First stop band for sound in a laminate of four layers

Longitudinal waves cross an infinite laminate of period 1, obeying −(p u′)′ = λ w u with λ = (2πν)². Its layers have thicknesses d = 0.2, 0.6, 0.1 and 0.1, moduli p = 2, 5, 20 and 50, and densities w = 3, 2, 8 and 1. Bound the frequencies ν₁ and ν₂ at the edges of the first gap.

Bounds are rounded outwards (lower ones down, upper ones up). Percentages come from the printed numbers, and those after “at least” are rounded down.

The edges are the two lowest antiperiodic eigenvalues λⱼ = 1/xⱼ, and by Hadamard's theorem the period's transfer matrix has (2 + tr T)/4 = Π(1 − λxⱼ). A layer with r = d/p, m = wd and φ² = λrm multiplies (u, pu′) by [[cos φ, r sin φ/φ], [−λm sin φ/φ, cos φ]]. The running product T is a power series with exact rational coefficients, shown here cut short and rounded:

through layer | r | m | T₁₁ | T₁₂ | T₂₁ | T₂₂
1 | 0.1 | 0.6 | 1 − 0.03λ + 0.00015λ² | 0.1 − 0.001λ | −0.6λ + 0.006λ² | 1 − 0.03λ + 0.00015λ²
2 | 0.12 | 1.2 | 1 − 0.174λ + 0.005622λ² | 0.22 − 0.01468λ | −1.8λ + 0.114λ² | 1 − 0.222λ + 0.007254λ²
3 | 0.005 | 0.8 | 1 − 0.185λ + 0.0065467λ² | 0.225 − 0.016233λ | −2.6λ + 0.25733λ² | 1 − 0.4λ + 0.01956λ²
4 | 0.002 | 0.1 | 1 − 0.1903λ + 0.0070800λ² | 0.227 − 0.0170559λ | −2.7λ + 0.27610λ² | 1 − 0.4226λ + 0.021224λ²

The full, unrounded product has
(2 + tr T)/4 ≈ 1 − 0.153225 λ + 0.0070760233 λ² − 0.00012349924 λ³ + 1.1236219×10⁻⁶ λ⁴ − 6.2639821×10⁻⁹ λ⁵ + …

The xⱼ are the Green's operator's eigenvalues, all positive, and Newton's identities give its traces sₙ = Σ xⱼⁿ:
s₁ = Σr Σm/4 = 0.227×2.7/4 = 0.153225
s₂ ≈ 0.153225 s₁ − 0.0070760233 × 2 ≈ 0.0093258540
s₃ ≈ 0.153225 s₂ − 0.0070760233 s₁ + 0.00012349924 × 3 ≈ 0.00071522803
s₄ ≈ 0.153225 s₃ − 0.0070760233 s₂ + 0.00012349924 s₁ − 1.1236219×10⁻⁶ × 4 ≈ 5.8029538×10⁻⁵
s₅ ≈ 0.153225 s₄ − 0.0070760233 s₃ + 0.00012349924 s₂ − 1.1236219×10⁻⁶ s₁ + 6.2639821×10⁻⁹ × 5 ≈ 4.8414946×10⁻⁶

Since x₁ ≤ s₁, ν₁ ≥ 0.406 (Lyapunov, Krein). The ratio sₙ/sₙ₋₁ bounds x₁ from below, being a weighted mean of the xⱼ. Likewise the roots of (s₃ − xs₂)(s₅ − xs₄) = (s₄ − xs₃)² are Ritz values, and bound x₁ and x₂ from below. From these s₂ to s₅, x² − 0.1231007x + 0.003218532 ≈ 0, so x₁ ≥ 0.085423 and x₂ ≥ 0.0376. Each leaves less of s₅ for the other: x₁⁵ + x₂⁵ ≤ s₅, with x₂ ≤ x₁, gives x₁ ≤ 0.086226 and x₂ ≤ 0.0494. The exact traces confirm all four. Without rounding, in terms of ν = 1/(2π√x), and ending at other traces, against a true gap of about 0.2248 (uncertified, from the roots of 2 + tr T):

last trace | ν₁ | ν₂ | share of the gap proved
1 | ≥ 0.406 | ≥ 0.575 | none
2 | [0.512, 0.646] | ≥ 0.609 | none
3 | [0.532, 0.575] | ≥ 0.628 | 23.6%
4 | [0.538, 0.555] | [0.654, 1.262] | 44.0%
5 | [0.5420, 0.5446] | [0.716, 0.820] | 76.2%
6 | [0.54274, 0.54297] | [0.756, 0.775] | 94.8%
7 | [0.542818, 0.542836] | [0.7656, 0.7688] | 99.1%
8 | [0.5428238, 0.5428253] | [0.76732, 0.76782] | 99.9%
9 | [0.5428243, 0.5428245] | [0.767588, 0.767668] | 99.98%

Nine traces take 22 ms and forbid 0.5428245 < ν < 0.767588, a band 34% as wide as its central frequency. By their upper bounds, the two edges supply at least 56% and 28% of s₁, and 88% and 11% of s₃. The travel time is Σ√(rm) ≈ 0.2449 + 0.3795 + 0.06325 + 0.01414, so Bragg's condition gives ν ≈ 0.712, inside the gap.